A lower bound worked in full for the 4-pyridyl radical (C₅H₄N), (3e, 3o)

The model geometry is planar C2v, with these bond lengths in Å: C1–C2, C1–C5 1.37; C2–C3, C4–C5 1.40; C3–N, C4–N 1.31; C2–H1, C5–H4 1.08; C3–H2, C4–H3 1.08. Angles: C5–C1–C2 122°, C3–C2–C1 117°, H1–C2–C1 123°, H2–C3–C2 121°. H is the Coulomb Hamiltonian of 3 electrons in the 3 natural orbitals of a ²A₁ CASSCF/cc-pVDZ solution, with 19 inner orbitals (10 a₁, 1 a₂, 1 b₁, 7 b₂) kept full.

Orbitals (C2v labels; main atomic weights):
1 (b₁): π(C–N); N 2p 55%, C3/C4 2p 34%
2 (a₁): on C1; C1 2p 75%, C1 2s 16%
3 (b₁): π*(C–N); C3/C4 2p 44%, N 2p 42%

With E_pq = Σ_σ a†_pσ a_qσ, and leaving out the constant energy of the nuclei and inner orbitals, H = Σ h_pq E_pq + ½ Σ (pq|rs)(E_pq E_rs − δ_qr E_ps). The integrals below, rounded to whole millihartrees (mEh), define this finite model, whose lower bounds say nothing about the continuum. Those not related to them by permutation symmetry are zero.
h₁₁ = −1102, h₂₂ = −887, h₃₃ = −704, h₁₃ = 75
(11|11) = 441, (22|22) = 593, (33|33) = 464, (11|22) = 215, (11|33) = 441, (22|33) = 223
(12|12) = 3, (13|13) = 122, (23|23) = 5
(11|13) = −113, (12|23) = 4, (13|22) = 38, (13|33) = −124

Enclose its lowest doublet energy E by a trial state and a certificate short enough to check.

Energy bounds are rounded outwards (lower ones down, upper ones up), and floors on eigenvalues and the certificate's constant are rounded down. Gaps come from the printed energies.

The determinant Φ with occupations |210⟩ has E₀ = 2h₁₁ + h₂₂ + (11|11) + 2(11|22) − (12|12) = −2223. These orthogonal functions have its spin:
E₃₁²Φ/2, with coupling to Φ (13|13) = 122, lies −2h₁₁ + 2h₃₃ − (11|11) + (33|33) − 2(11|22) + 2(22|33) + (12|12) − (23|23) = 833 above it
On Φ and these, H − E₀ has the lower triangle [0; 122, 833]. The coefficients 1, −0.14 give E ≤ −2223 − 17.8332/1.0196 ≤ −2240.49. Full CI, which is numerically exact, gives E ≤ −2240.600, so the correlation energy E₀ − E is 17.600 mEh.

On 3 electrons, H is a sum over pairs of K = (h + h′)/2 + v, where h and h′ act on the pair's two electrons and v is their repulsion. A doublet has on average 1.5 singlet and 1.5 triplet pairs. Each costs at least K's lowest eigenvalue for its spin (the D condition). The normalized pair 11 has 2×(−1102)/2 + 441 = −661.0, and 12 has (−1102 − 887)/2 + 215 ± 3. Here are K's blocks, as rounded lower triangles, each with a floor on its eigenvalues that was proved by exact elimination.
Singlet 11, 13, 22, 33: [−661.0; −106.8, −340.0; 3.0, 5.7, −294.0; 122.0, −122.3, 5.0, −240.0] ≥ −709.5
Singlet 12, 23: [−776.5; 79.5, −567.5] ≥ −803.4
Triplet 12, 23: [−782.5; −71.5, −577.5] ≥ −805.0
Triplet 13: −584.0
So E ≥ −1.5×803.4 − 1.5×805.0 = −2412.6, a gap of 977% of the correlation energy.

Holes give the Q condition. The full shell has the Fock elements F₁₁ = −1102 + 441 + 2×215 − 3 + 2×441 − 122 = 526, F₂₂ = −887 + 593 + 2×215 − 3 + 2×223 − 5 = 574, F₃₃ = −704 + 464 + 2×441 − 122 + 2×223 − 5 = 961 and F₁₃ = −90, and the energy tr(h + F) = −632. Its 3 holes have −F for h and the same repulsion, and form 1.5 singlet and 1.5 triplet pairs.
Singlet 11, 13, 22, 33: [−85.0; −96.2, −180.5; 3.0, 5.7, 19.0; 122.0, −111.7, 5.0, −497.0] ≥ −550.5
Singlet 12, 23: [−332.0; 87.0, −539.5] ≥ −571.2
Triplet 12, 23: [−338.0; −79.0, −549.5] ≥ −575.8
Triplet 13: −424.5
So E ≥ −632 − 1.5×571.2 − 1.5×575.8 = −2352.5, a gap of 636%.

Subtracting squares first does better. Let γ_pq = ⟨E_pq⟩ and Γ_pq,rs = Σ_στ ⟨a†_pσ a†_qτ a_sτ a_rσ⟩ = Γ_qp,sr = Γ_rs,pq in a real state, so that ⟨H⟩ = Σ h_pq γ_pq + ½ Σ (pr|qs) Γ_pq,rs. ‖B‖² is ⟨B†B⟩ summed over any spin components, P†_pq = a†_p↑a†_q↓ + a†_q↑a†_p↓ (one term if p = q), and σ_pq = a†_p σ a_q with Pauli's matrices.
s₁ = ‖P†₁₁ − 0.46P†₁₃ + 0.14P†₃₃‖² = 1.4428 − 1.2116γ₁₁ − 0.2312γ₃₃ + 1.0488γ₁₃ + 0.5Γ₁₁,₁₁ + 0.2116Γ₁₃,₁₃ + 0.2116Γ₁₃,₃₁ + 0.0098Γ₃₃,₃₃ − 0.92Γ₁₁,₁₃ + 0.14Γ₁₁,₃₃ − 0.1288Γ₁₃,₃₃
s₂ = ‖σ₁₃ − 0.14σ₃₁ − 0.05σ₂₂‖² = 0.0588γ₁₁ + 0.0075γ₂₂ + 3γ₃₃ − 2.0392Γ₁₃,₁₃ − 1.0196Γ₁₃,₃₁ − 0.0075Γ₂₂,₂₂ + 0.84Γ₁₁,₃₃ + 0.172Γ₁₂,₂₃ + 0.086Γ₁₂,₃₂

In ⟨H⟩ − 272.4s₁ − 43.1s₂, these coefficients change:
constant: −1.4428×272.4 ≥ −393.02
γ₁₁: −1102 + 1.2116×272.4 − 0.0588×43.1 ≈ −774.49
γ₂₂: −887 − 0.0075×43.1 ≈ −887.32
γ₃₃: −704 + 0.2312×272.4 − 3×43.1 ≈ −770.32
γ₁₃: 150 − 1.0488×272.4 ≈ −135.69
Γ₁₁,₁₁: 220.5 − 0.5×272.4 = 84.3
Γ₁₃,₁₃: 441 − 0.2116×272.4 + 2.0392×43.1 ≈ 471.25
Γ₁₃,₃₁: 122 − 0.2116×272.4 + 1.0196×43.1 ≈ 108.3
Γ₂₂,₂₂: 296.5 + 0.0075×43.1 ≈ 296.82
Γ₃₃,₃₃: 232 − 0.0098×272.4 ≈ 229.33
Γ₁₁,₁₃: −226 + 0.92×272.4 ≈ 24.61
Γ₁₁,₃₃: 122 − 0.14×272.4 − 0.84×43.1 = 47.66
Γ₁₂,₂₃: 8 − 0.172×43.1 ≈ 0.59
Γ₁₂,₃₂: 76 − 0.086×43.1 ≈ 72.29
Γ₁₃,₃₃: −248 + 0.1288×272.4 ≈ −212.91
Sharing each, unrounded, among its equal moments gives new integrals, and a new K.
Singlet 11, 13, 22, 33: [−605.89; −30.57, −192.85; 3.00, 5.66, −293.68; 47.66, −198.53, 5.00, −311.66] ≥ −613.44
Singlet 12, 23: [−612.91; 2.52, −600.82] ≥ −613.42
Triplet 12, 23: [−618.91; −1.93, −610.82] ≥ −619.35
Triplet 13: at least −409.47
So E ≥ −393.02 − 1.5×613.44 − 1.5×619.35 ≥ −2242.21, a gap of 9.1%, and with the short trial state −2242.21 ≤ E ≤ −2240.49.

What each square buys, with the weights optimized afresh each time:
square | E ≥ with those up to it | E ≥ with all but it
s₁ | −2246.5 | −2412.5
s₂ | −2242.2 | −2246.5

A semidefinite program over all squares of aa, a†a† and a†a (DQG) certifies −2240.629 (a gap of 0.16%, in 0.02 s). Adding T1 and T2′, the sums of two squares of cubic operators whose three-electron terms cancel, gives −2240.601 (exact but for rounding).